Proving the ground-state spin of a seven-site cluster with 10 bonds as a site energy varies

The seven sites have one orbital each, and the 10 bonds are 1–2–3–4–5–6, 1–3, 1–7, 3–6, 3–7 and 4–6. The Hamiltonian is H = −t Σ hᵢⱼ + U Σ nᵢ↑nᵢ↓, where hᵢⱼ = Σσ (c†ᵢσ cⱼσ + h.c.) hops along a bond. Here t = −1 and U = 4, so energies are in units of |t|.

Let H(λ) be this Hamiltonian with the energy of sites 2 and 7 lowered by λ. E(S) is the finite model's lowest energy with six electrons and total spin S. Which spin is lowest at each point of 0 ≤ λ ≤ 6?

Lower bounds are rounded down, intervals where the spin is proved are rounded inwards, and those that contain a crossing outwards. Percentages come from the printed intervals.

Values on a grid prove nothing in between, but each E is a minimum of functions linear in λ, and so is concave. It therefore lies above the chord through any two lower bounds, between their points, and below the straight line ⟨H(λ)⟩ of any one trial state, whose slope is that state's occupation of the shifted sites, with a minus sign. The lower bounds below come from verified Cholesky factorizations (the numbers of multiplets are 490 for S = 0 and 588 for S = 1; 1.0 s in all), and the lines from the lowest state at each point, rounded upwards.

λ | E(0) ≥ | line above E(0) | E(1) ≥ | line above E(1) | other spins ≥
0 | −5.2968 | −5.2967 − 1.4777λ | −5.1726 | −5.1725 − 1.5321λ | −4.8380
0.5 | −6.0606 | −5.2724 − 1.5761λ | −5.9639 | −5.1481 − 1.6313λ | −5.7467
1 | −6.9203 | −4.8115 − 2.1087λ | −6.9900 | −4.8676 − 2.1223λ | −6.7003
2 | −9.0985 | −4.5996 − 2.2493λ | −9.1759 | −4.6733 − 2.2512λ | −8.7787
3 | −11.4222 | −4.2264 − 2.3985λ | −11.4961 | −4.3256 − 2.3901λ | −11.0755
4 | −13.8935 | −3.7294 − 2.5409λ | −13.9557 | −3.8471 − 2.5271λ | −13.5405
4.2 | −14.4043 | −3.6231 − 2.5669λ | −14.4637 | −3.7422 − 2.5527λ | −14.0507
4.5 | −15.3737 | 0.4423 − 3.5146λ | −15.2377 | 0.2514 − 3.4419λ | −14.8255
5 | −17.1481 | 0.7586 − 3.5813λ | −16.9831 | 0.6896 − 3.5345λ | −16.1404
6 | −20.7855 | 1.3434 − 3.6881λ | −20.5854 | 1.3814 − 3.6611λ | −18.8439

The lines above E(0) from λ = 5 and 6 meet at λ ≈ 5.47566, at a height of −18.8514. The nearest rival chord, under E(1), is at −18.6966 there and clears both ends too, so S = 0 on that whole interval. Between λ = 0.5 and 1, the chord under E(1) minus the line −5.2724 − 1.5761λ above E(0) goes from 0.09655 to −0.1415, which gives S = 0 from 0.5 up to 0.70. Between λ = 1 and 0.5, the chord under E(0) minus the line −4.8676 − 2.1223λ above E(1) goes from 0.0696 to −0.13185, which gives S = 1 from 1 down to 0.83. The points were chosen one at a time, each near the middle of a long stretch that was still open. Using every interval's chords and the lines from its two ends, they decide this much:

point added | proved | share of the range left open
0 and 6 | S = 0 on (0, 0.11) and (5.83, 6) | 95%
4 | S = 0 on (0, 0.17) and (5.47, 6); S = 1 on (3.84, 4.06) | 85%
2 | S = 0 on (0, 0.23) and (5.47, 6); S = 1 on (1.78, 2.52) and (3.53, 4.06) | 66%
1 | S = 0 on (0, 0.36) and (5.47, 6); S = 1 on (0.87, 2.52) and (3.53, 4.06) | 49%
5 | S = 0 on (0, 0.36) and (4.71, 6); S = 1 on (0.87, 2.52) and (3.53, 4.08) | 36%
3 | S = 0 on (0, 0.36) and (4.71, 6); S = 1 on (0.87, 4.08) | 19%
4.5 | S = 0 on (0, 0.36) and (4.36, 6); S = 1 on (0.87, 4.14) | 12%
0.5 | S = 0 on (0, 0.7) and (4.36, 6); S = 1 on (0.83, 4.14) | 5.8%
4.2 | S = 0 on (0, 0.7) and (4.36, 6); S = 1 on (0.83, 4.28) | 3.5%

The singlet and the triplet cross somewhere in 0.70 ≤ λ ≤ 0.83. At λ = 1 their lines' slopes are −2.1087 and −2.1223, so raising λ favours the triplet. The triplet and the singlet cross somewhere in 4.28 ≤ λ ≤ 4.36. At λ = 4.2 their lines' slopes are −2.5527 and −2.5669, so raising λ favours the singlet.